Uncertainty principles compared for a linear-plus-quartic potential in four dimensions

(a) A particle in four dimensions has H = −∇² + V with V = 4r⁴ − 4r (ħ²/2m = 1). E₀ is its lowest energy. Find which inequalities for the kinetic energy T bound E₀, and how well.
(b) E₀ is its lowest energy with angular momentum ℓ = 3. The rest is as in (a).

Bounds are rounded outwards (lower ones down, upper ones up). Gaps and percentages come from the rounded numbers as printed.

(a) The ground state has no node, so work among radial states. Here ∇²ψ = ψ″ + 3ψ′/r, with weight r³.

The radial field r^q has divergence (q + 3)r^(q − 1), so Cauchy–Schwarz gives 4T⟨r^(2q)⟩ ≥ (q + 3)²⟨r^(q − 1)⟩². The power means ⟨r^k⟩^(1/k) grow with k.

Hardy, q = −1. T ≥ ⟨1/r²⟩, so H ≥ U = 4r⁴ − 4r + 1/r², and
  r²(U + 9/160) = 4r⁶ − 4r³ + 9r²/160 + 1 = (r − 4/5)²(4r⁴ + 32r³/5 + 192r²/25 + 524r/125 + 13339/10000) + (10287/20000)(r − 8/15)² ≥ 0
gives E₀ ≥ −9/160 > −0.06.

Coulomb, q = 0. With s = 1/⟨1/r⟩, T ≥ 9/(4s²). But ⟨r⟩ ≥ s points the wrong way for −4r, so the minimum of 4s⁴ − 4s + 9/(4s²), about 1.784, is not shown to be a bound.

Heisenberg, q = 1. With s = √⟨r²⟩, T ≥ 4/s², while ⟨r⁴⟩ ≥ s⁴ and ⟨r⟩ ≤ s. So ⟨H⟩ ≥ F = 4s⁴ − 4s + 4/s², and
  s²(F − 19/5) = 4s⁶ − 4s³ − 19s²/5 + 4 = s(s − 19/20)²(4s³ + 38s²/5 + 1083s/100 + 4859/500) + (39121/8000)(s − 9/10)² + 3173s/100000 + 31199/800000 ≥ 0
gives E₀ ≥ 19/5 = 3.8.

Upper bound. The mean energy of any trial state is at least E₀. The state ψ = e^(−a²r²/2) has ⟨rⁿ⁺²⟩/⟨rⁿ⟩ = (n + 4)/(2a²) and ⟨r⟩ = 3√π/(4a), and kinetic energy 2a². So ⟨H⟩ = 2a² + 24/a⁴ − 3√π/a, which has a minimum near a = 1.62, and a = 5/3 gives E₀ ≤ 50/9 + 1944/625 − 9√π/5 < 5.48.

So 3.80 ≤ E₀ ≤ 5.48, a gap of 23% of the zero-point energy (7.17). Numerically (uncertified) E₀ ≈ 5.282. On the same scale the lower bounds −0.06 and 3.80 miss it by 75% and 21%, and the upper by 2.8%.

(b) Writing ψ = r³Yf(r), with Y a spherical harmonic, makes f a radial function in 10 dimensions, with ∇²f = f″ + 9f′/r and weight r⁹.

The radial field r^q has divergence (q + 9)r^(q − 1), so Cauchy–Schwarz gives 4T⟨r^(2q)⟩ ≥ (q + 9)²⟨r^(q − 1)⟩².

Hardy, q = −1. T ≥ 16⟨1/r²⟩, so H ≥ U = 4r⁴ − 4r + 16/r², and
  r²(U − 1385/98) = 4r⁶ − 4r³ − 1385r²/98 + 16 = (r − 7/6)²(4r⁴ + 28r³/3 + 49r²/3 + 578r/27 + 40841/3969) + (5815/1764)(r − 7/9)² ≥ 0
gives E₀ ≥ 1385/98 > 14.13.

Coulomb, q = 0. With s = 1/⟨1/r⟩, T ≥ 81/(4s²). But ⟨r⟩ ≥ s points the wrong way for −4r, so the minimum of 4s⁴ − 4s + 81/(4s²), about 17.56, is not shown to be a bound.

Heisenberg, q = 1. With s = √⟨r²⟩, T ≥ 25/s², while ⟨r⁴⟩ ≥ s⁴ and ⟨r⟩ ≤ s. So ⟨H⟩ ≥ F = 4s⁴ − 4s + 25/s², and
  s²(F − 41/2) = 4s⁶ − 4s³ − 41s²/2 + 25 = s(s − 5/4)²(4s³ + 10s² + 75s/4 + 109/4) + (1173/64)(s − 7/6)² + 3s/16 + 41/768 ≥ 0
gives E₀ ≥ 41/2 = 20.5.

Upper bound. The state f = e^(−a²r²/2) has ⟨rⁿ⁺²⟩/⟨rⁿ⟩ = (n + 10)/(2a²) and ⟨r⟩ = 315√π/(256a), and kinetic energy 5a². So ⟨H⟩ = 5a² + 120/a⁴ − 315√π/(64a), which has a minimum near a = 1.87, and a = 15/8 gives E₀ ≤ 1125/64 + 32768/3375 − 21√π/8 < 22.64.

So 20.50 ≤ E₀ ≤ 22.64, a gap of 8.8% of the height above the bottom of the well (24.3). Numerically (uncertified) E₀ ≈ 22.434. On the same scale the lower bounds 14.13 and 20.50 miss it by 34% and 8.0%, and the upper by 0.85%.